# Finding the square that refutes an approximate density matrix: one C–H σ bond and two C–N σ bonds of diaziridine with its C–H5 bond stretched to 1.70 Å

Diaziridine (CH₄N₂, SMILES C1NN1, with its heavy atoms numbered from the left), with its C–H5 bond stretched from 1.09 to 1.70 Å. Bond lengths in Å: C–N2, C–N3 1.43. We keep 6 electrons in 6 localized RHF/def2-SVP orbitals, and freeze the other 18. Filled in the mean field: 1 = σ(C–N3), 2 = σ(C–N2), 3 = σ(C–H5). Empty: 4 = σ*(C–H5), 5 = σ*(C–N2), 6 = σ*(C–N3). Only the repulsion integrals that round to at least 30 millihartree in size are kept, and the mean field of the others is included in h.

H = Σ h_pq E_pq + ½ Σ (pq|rs) (E_pq E_rs − δ_qr E_ps), where E_pq = a†_p↑ a_q↑ + a†_p↓ a_q↓. It is defined by these rounded integrals, in units of 10 millihartree, with h_pq = h_qp and (pq|rs) = (qp|rs) = (rs|pq). Any others are zero.
h11 = −303, h22 = −303, h33 = −236, h44 = −212, h55 = −216, h66 = −217, h12 = −18, h13 = −5, h15 = −3, h16 = −21, h23 = −5, h25 = −21, h26 = −3, h34 = −42, h35 = −6, h36 = −6, h45 = −3, h46 = −2, h56 = 2
(11|11) = 73, (11|22) = 42, (11|33) = 34, (11|44) = 37, (11|55) = 44, (11|66) = 65, (22|22) = 73, (22|33) = 34, (22|44) = 37, (22|55) = 65, (22|66) = 44, (33|33) = 53, (33|44) = 51, (33|55) = 36, (33|66) = 36, (44|44) = 54, (44|55) = 40, (44|66) = 40, (55|55) = 64, (55|66) = 46, (66|66) = 65
(16|16) = 17, (25|25) = 16, (34|34) = 16
(11|15) = 3, (11|16) = −4, (11|25) = 6, (11|34) = 11, (11|36) = 3, (11|56) = 3, (22|16) = 6, (22|25) = −4, (22|26) = 3, (22|34) = 11, (22|35) = 3, (22|56) = 3, (33|16) = 7, (33|25) = 7, (44|16) = 8, (44|25) = 8, (55|16) = 8, (55|34) = 12, (66|25) = 8, (66|34) = 12
(16|25) = 5, (16|34) = 4, (25|34) = 4

Proved bounds are rounded outwards. Means, estimates and other approximate numbers below are rounded one at a time, so a list of them can miss its exact total in the last digit, and one that shows as zero may just be small.

Several common approximations to the lowest energy E of 6 electrons aren't the energy of any state, so they can fall below E. When one does, its one- and two-electron density matrices must give a negative mean to some operator that is really nonnegative. The aim is to find a simple one, a square |A|² = A†A, since the same squares are what a rigorous lower bound would need.

## A trial state

H is small enough to diagonalize numerically, so we use the ground state and its energy to choose a short trial state, allowing up to six configurations and 20 determinants in all. For an upper bound, mix these configurations, where |↑↑20↓↓⟩ means a†_1↑ a†_2↑ a†_3↑ a†_3↓ a†_5↓ a†_6↓ acting on the vacuum, and so on:
φ1 = |222000⟩
φ2 = |220200⟩
φ3 = |022002⟩
φ4 = |202020⟩
φ5 = |↑↑20↓↓⟩ − |↑↓20↑↓⟩ − |↓↑20↓↑⟩ + |↓↓20↑↑⟩
φ6 = |2↑↑↓↓0⟩ − |2↑↓↑↓0⟩ − |2↓↑↓↑0⟩ + |2↓↓↑↑0⟩
The determinant |222000⟩ has the energy −2·303 − 2·303 − 2·236 + 73 + 73 + 53 + 4·42 + 4·34 + 4·34 = −1045. By the Slater–Condon rules, the lower triangle of ⟨φi|H + 1045|φj⟩ is
φ1: 0
φ2: 16, 73
φ3: 17, 0, 180
φ4: 16, 0, 0, 181
φ5: 20, 0, 20, 20, 824
φ6: 16, 16, 0, 16, 32, 616
Take ψ = 100 φ1 − 20 φ2 − 9 φ3 − 8 φ4 − 2 φ5 − 2 φ6. Then ⟨ψ|H + 1045|ψ⟩ = −70068 and ⟨ψ|ψ⟩ = 10577, so E ≤ −1045 − 70068/10577 ≤ −1051.62.

## Three approximations

For each excited configuration φk, let v be its matrix element with φ1, d its diagonal element in the matrix above, and s = ⟨φk|φk⟩. Second-order (Epstein–Nesbet) perturbation theory gives it the amplitude −v/d and lowers the energy by v²/d. Treating the excitations as independent solves each 2 × 2 problem with φ1 exactly, which lowers the energy by √((d/2s)² + v²/s) − d/2s. The coupled electron pair approximation CEPA(0) keeps the couplings between the excitations, and solves Σ_l K_kl t_l = −v_k, with K the excited configurations' block of the matrix above. Each excitation then lowers the energy by −v t. We confine all three methods to these configurations, which we picked from the single and double excitations of φ1 in the ground state.

| configuration | v | d | s | second order | independent | CEPA(0) t | −v t |
| --- | --- | --- | --- | --- | --- | --- | --- |
| φ2 | 16 | 73 | 1 | 3.507 | 3.353 | −0.21541 | 3.447 |
| φ3 | 17 | 180 | 1 | 1.606 | 1.591 | −0.0923 | 1.569 |
| φ4 | 16 | 181 | 1 | 1.414 | 1.403 | −0.08475 | 1.356 |
| φ5 | 20 | 824 | 4 | 0.485 | 0.484 | −0.0193 | 0.386 |
| φ6 | 16 | 616 | 4 | 0.416 | 0.414 | −0.0172 | 0.275 |

The energies are about −1052.43 from second-order perturbation theory, −1052.25 from independent excitations and −1052.03 from CEPA(0). Diagonalizing gives E ≈ −1052.28 (computed, not proved), so one of them is too low. Consider second-order perturbation theory.

## Its density matrices

For u = φ1 + t φk, and E₁ the energy of φ1, ⟨u|H − E₁|u⟩ is 2tv + t²d, which is −v²/d at t = −v/d. So the method's energy is Σ w ⟨u|H|u⟩ for these unnormalized vectors u and weights w, with the amplitudes rounded:
u1 = φ1 − 0.219 φ2, with w = 1
u2 = φ1 − 0.094 φ3, with w = 1
u3 = φ1 − 0.088 φ4, with w = 1
u4 = φ1 − 0.024 φ5, with w = 1
u5 = φ1 − 0.026 φ6, with w = 1
u6 = φ1, with w = −4.069549
The last weight makes Σ w ⟨u|u⟩ = 1. With these rounded amplitudes, taking the means of all one- and two-electron operators by the same rule gives the energy −1052.43 and the occupations (1.980, 1.980, 1.901, 0.099, 0.020, 0.020), after rounding. Only φ1 has a negative weight. So a square can be negative only if it is smaller on the other vectors, taken together, than on φ1, for their lengths.

## The search

Let P_pp = a_p↓ a_p↑ and P_pq = a_q↓ a_p↑ + a_p↓ a_q↑ remove singlet pairs, let R_pq = (√2 a_q↑ a_p↑, a_q↓ a_p↑ + a_q↑ a_p↓, √2 a_q↓ a_p↓) remove a triplet pair, and let S_pq = ½ a_p† σ a_q, with σ the Pauli matrices. Write P12 for P_pq with p = 1 and q = 2, and so on, and sum a vector's square over its components. Squares of the P and R make up the D condition, those of their adjoints the Q condition, and those of the E and S the G condition. In each of the six types P, R, P†, R†, E and S, start from an operator A that annihilates φ1, and an operator B that takes φ1, or another configuration, to the same place as A takes an excited configuration. The mean of |A + cB|² is least at c = −⟨A†B⟩/⟨B†B⟩, where it is ⟨A†A⟩ − ⟨A†B⟩²/⟨B†B⟩. To find such pairs, compute these means for every A that annihilates φ1 and every B of its type that doesn't, apart from the E_pp and S_pp.

Of the 32 pairs with |⟨A†B⟩| > 0.02 and ⟨B†B⟩ > 0.1, the table has the eight with the largest ⟨A†B⟩²/⟨B†B⟩, taking at most two of each type.

| A | B | ⟨A†A⟩ | ⟨A†B⟩ | ⟨B†B⟩ | least mean |
| --- | --- | --- | --- | --- | --- |
| P44 | P33 | 0.04796 | −0.21900 | 0.94933 | −0.0026 |
| P66 | P11 | 0.0088 | −0.0940 | 0.9889 | −0.0001 |
| P11† | P66† | 0.0088 | −0.0940 | 0.9889 | −0.0001 |
| P33† | P44† | 0.04796 | −0.21900 | 0.94933 | −0.0026 |
| E16 | E61 | 0.0223 | −0.1880 | 1.9823 | 0.0045 |
| E34 | E43 | 0.10133 | −0.43800 | 1.90408 | 0.0006 |
| S16 | S61 | 0.0133 | 0.1410 | 1.4833 | −0.0001 |
| S34 | S43 | 0.07194 | 0.32850 | 1.42400 | −0.0038 |

An operator can take part in several excitations, and then it needs a partner for each. So in each type, take up to ten operators from the leading pairs, and try every set of two to four of them that has an A and a B and is connected by means above 0.02 in size. The best set is the one whose matrix of means ⟨X†Y⟩ has the lowest eigenvalue, after a penalty for each extra operator. Of the 48 sets tried, here is the best in each type, unless it has only two operators, with the lower triangle of its matrix of means.

For moving an electron:
E25: 0.0255
E34: 0.0000, 0.1013
E43: −0.1040, −0.4380, 1.9041
E52: −0.1760, −0.1040, 0.0000, 1.9845
Before rounding, its lowest eigenvalue is about −0.0321.

## A negative square

Among the best sets of each type, the most negative eigenvalue is about −0.0321, and comes from moving an electron. Rounding its eigenvector gives the square
|0.89 E25 + E34 + 0.27 E43 + 0.13 E52|²
Its matrix elements ⟨u|·|u⟩ in u1, u2, u3, u4, u5 and u6 are about 0.040623, 0.181187, 0.152271, 0.183664, 0.112755 and 0.179600. With their weights these add up to about −0.06039, and exact arithmetic confirms that the sum is negative. In ψ, which is a real state, the same square has the mean 0.01087.

## Result

So it is proved that no state, pure or mixed, has these density matrices: they break the G condition. The lowest eigenvalues of the whole D, Q and G matrices, in these operators, are about −0.0024, −0.0024 and −0.0400. Imposing all three conditions and minimizing gives a lower bound of about −1052.36 (computed, not proved), which rules out the approximate energy too, by 0.07.

# The same method for one C–H σ bond and two C–N σ bonds of diaziridine with its C–H5 bond stretched to 2.40 Å

Diaziridine (CH₄N₂, SMILES C1NN1, with its heavy atoms numbered from the left), with its C–H5 bond stretched from 1.09 to 2.40 Å. Bond lengths in Å: C–N2, C–N3 1.43. We keep 6 electrons in 6 localized RHF/def2-SVP orbitals, and freeze the other 18. Filled in the mean field: 1 = σ(C–N3), 2 = σ(C–N2), 3 = σ(C–H5). Empty: 4 = σ*(C–H5), 5 = σ*(C–N2), 6 = σ*(C–N3). Only the repulsion integrals that round to at least 30 millihartree in size are kept, and the mean field of the others is included in h.

H = Σ h_pq E_pq + ½ Σ (pq|rs) (E_pq E_rs − δ_qr E_ps), where E_pq = a†_p↑ a_q↑ + a†_p↓ a_q↓. It is defined by these rounded integrals, in units of 10 millihartree, with h_pq = h_qp and (pq|rs) = (qp|rs) = (rs|pq). Any others are zero.
h11 = −298, h22 = −297, h33 = −195, h44 = −204, h55 = −208, h66 = −210, h12 = −18, h13 = −3, h15 = −3, h16 = −18, h23 = −2, h25 = −19, h26 = −3, h34 = −48, h35 = −7, h36 = −5, h45 = −5, h46 = −2, h56 = 1
(11|11) = 73, (11|22) = 42, (11|33) = 29, (11|44) = 36, (11|55) = 43, (11|66) = 66, (22|22) = 72, (22|33) = 29, (22|44) = 36, (22|55) = 65, (22|66) = 44, (33|33) = 42, (33|44) = 42, (33|55) = 30, (33|66) = 30, (44|44) = 46, (44|55) = 38, (44|66) = 38, (55|55) = 64, (55|66) = 46, (66|66) = 65
(16|16) = 17, (25|25) = 17, (34|34) = 16
(11|15) = 3, (11|16) = −4, (11|25) = 6, (11|34) = 12, (11|36) = 3, (11|56) = 2, (22|16) = 6, (22|25) = −4, (22|26) = 3, (22|34) = 12, (22|35) = 3, (22|56) = 3, (33|16) = 5, (33|25) = 5, (44|16) = 7, (44|25) = 7, (44|34) = 3, (55|16) = 8, (55|34) = 13, (66|25) = 8, (66|34) = 13
(16|25) = 5, (16|34) = 4, (25|34) = 4

Several common approximations to the lowest energy E of 6 electrons aren't the energy of any state, so they can fall below E.

## A trial state

H is small enough to diagonalize numerically, so we use the ground state and its energy to choose a short trial state, allowing up to six configurations and 20 determinants in all. For an upper bound, mix these configurations, where |↑↑20↓↓⟩ means a†_1↑ a†_2↑ a†_3↑ a†_3↓ a†_5↓ a†_6↓ acting on the vacuum, and so on:
φ1 = |222000⟩
φ2 = |220200⟩
φ3 = |202020⟩
φ4 = |022002⟩
φ5 = |↑↑20↓↓⟩ − |↑↓20↑↓⟩ − |↓↑20↓↑⟩ + |↓↓20↑↑⟩
φ6 = |2↑↑↓↓0⟩ − |2↑↓↑↓0⟩ − |2↓↑↓↑0⟩ + |2↓↓↑↑0⟩
The determinant |222000⟩ has the energy −2·298 − 2·297 − 2·195 + 73 + 72 + 42 + 4·42 + 4·29 + 4·29 = −993. By the Slater–Condon rules, the lower triangle of ⟨φi|H + 993|φj⟩ is
φ1: 0
φ2: 16, 42
φ3: 17, 0, 178
φ4: 17, 0, 0, 180
φ5: 20, 0, 20, 20, 832
φ6: 16, 16, 16, 0, 32, 556
Take ψ = 200 φ1 − 62 φ2 − 18 φ3 − 18 φ4 − 4 φ5 − 3 φ6. Then ⟨ψ|H + 993|ψ⟩ = −382836 and ⟨ψ|ψ⟩ = 44592, so E ≤ −993 − 382836/44592 ≤ −1001.58.

## Three approximations

| configuration | v | d | s | second order | independent | CEPA(0) t | −v t |
| --- | --- | --- | --- | --- | --- | --- | --- |
| φ2 | 16 | 42 | 1 | 6.095 | 5.401 | −0.375534 | 6.009 |
| φ3 | 17 | 178 | 1 | 1.624 | 1.609 | −0.092086 | 1.565 |
| φ4 | 17 | 180 | 1 | 1.606 | 1.591 | −0.09233 | 1.570 |
| φ5 | 20 | 832 | 4 | 0.481 | 0.480 | −0.01906 | 0.381 |
| φ6 | 16 | 556 | 4 | 0.460 | 0.459 | −0.01422 | 0.228 |

The energies are about −1003.27 from second-order perturbation theory, −1002.54 from independent excitations and −1002.75 from CEPA(0). Diagonalizing gives E ≈ −1002.51 (computed, not proved), so all three are too low. Consider CEPA(0).

## Its density matrices

The linear equations make ⟨u|H − E₁|u⟩ stationary, for u = φ1 + Σ t φ and E₁ the energy of φ1, and its value is then Σ v t. So the method's energy is Σ w ⟨u|H|u⟩ for these unnormalized vectors u and weights w, with the amplitudes rounded:
u1 = φ1 − 0.376 φ2 − 0.092 φ3 − 0.092 φ4 − 0.019 φ5 − 0.014 φ6, with w = 1
u2 = φ1, with w = −0.160532
With these rounded amplitudes, taking the means of all one- and two-electron operators by the same rule gives the energy −1002.75 and the occupations (1.982, 1.981, 1.716, 0.284, 0.019, 0.018), after rounding. Only φ1 has a negative weight. So a square can be negative only if it is smaller on u1 than on φ1, for their lengths.

## The search

Of the 32 pairs with |⟨A†B⟩| > 0.02 and ⟨B†B⟩ > 0.1, the table has the eight with the largest ⟨A†B⟩²/⟨B†B⟩, taking at most two of each type.

| A | B | ⟨A†A⟩ | ⟨A†B⟩ | ⟨B†B⟩ | least mean |
| --- | --- | --- | --- | --- | --- |
| P44 | P33 | 0.1414 | −0.3760 | 0.8578 | −0.0234 |
| P55 | P22 | 0.0085 | −0.0920 | 0.9893 | −0.0001 |
| P22† | P55† | 0.0085 | −0.0920 | 0.9893 | −0.0001 |
| P33† | P44† | 0.1414 | −0.3760 | 0.8578 | −0.0234 |
| E16 | E61 | 0.0198 | −0.1840 | 1.9831 | 0.0027 |
| E34 | E43 | 0.2843 | −0.7520 | 1.7172 | −0.0450 |
| S25 | S52 | 0.0127 | 0.1380 | 1.4840 | −0.0001 |
| S34 | S43 | 0.2121 | 0.5640 | 1.2868 | −0.0351 |

Of the 52 sets tried, the best in each type has only two operators.

## A negative square

Among the best sets of each type, the most negative eigenvalue is about −0.0379, and comes from moving an electron. Rounding its eigenvector gives the square
|E34 + 0.43 E43|²
Its matrix elements ⟨u|·|u⟩ in u1 and u2 are about 0.01448 and 0.36980. With their weights these add up to about −0.04488, and exact arithmetic confirms that the sum is negative. In ψ, which is a real state, the same square has the mean 0.03365.

## Result

So it is proved that no state, pure or mixed, has these density matrices: they break the G condition. The lowest eigenvalues of the whole D, Q and G matrices, in these operators, are about −0.0197, −0.0197 and −0.0388. Imposing all three conditions and minimizing gives a lower bound of about −1002.63 (computed, not proved), which rules out the approximate energy too, by 0.12.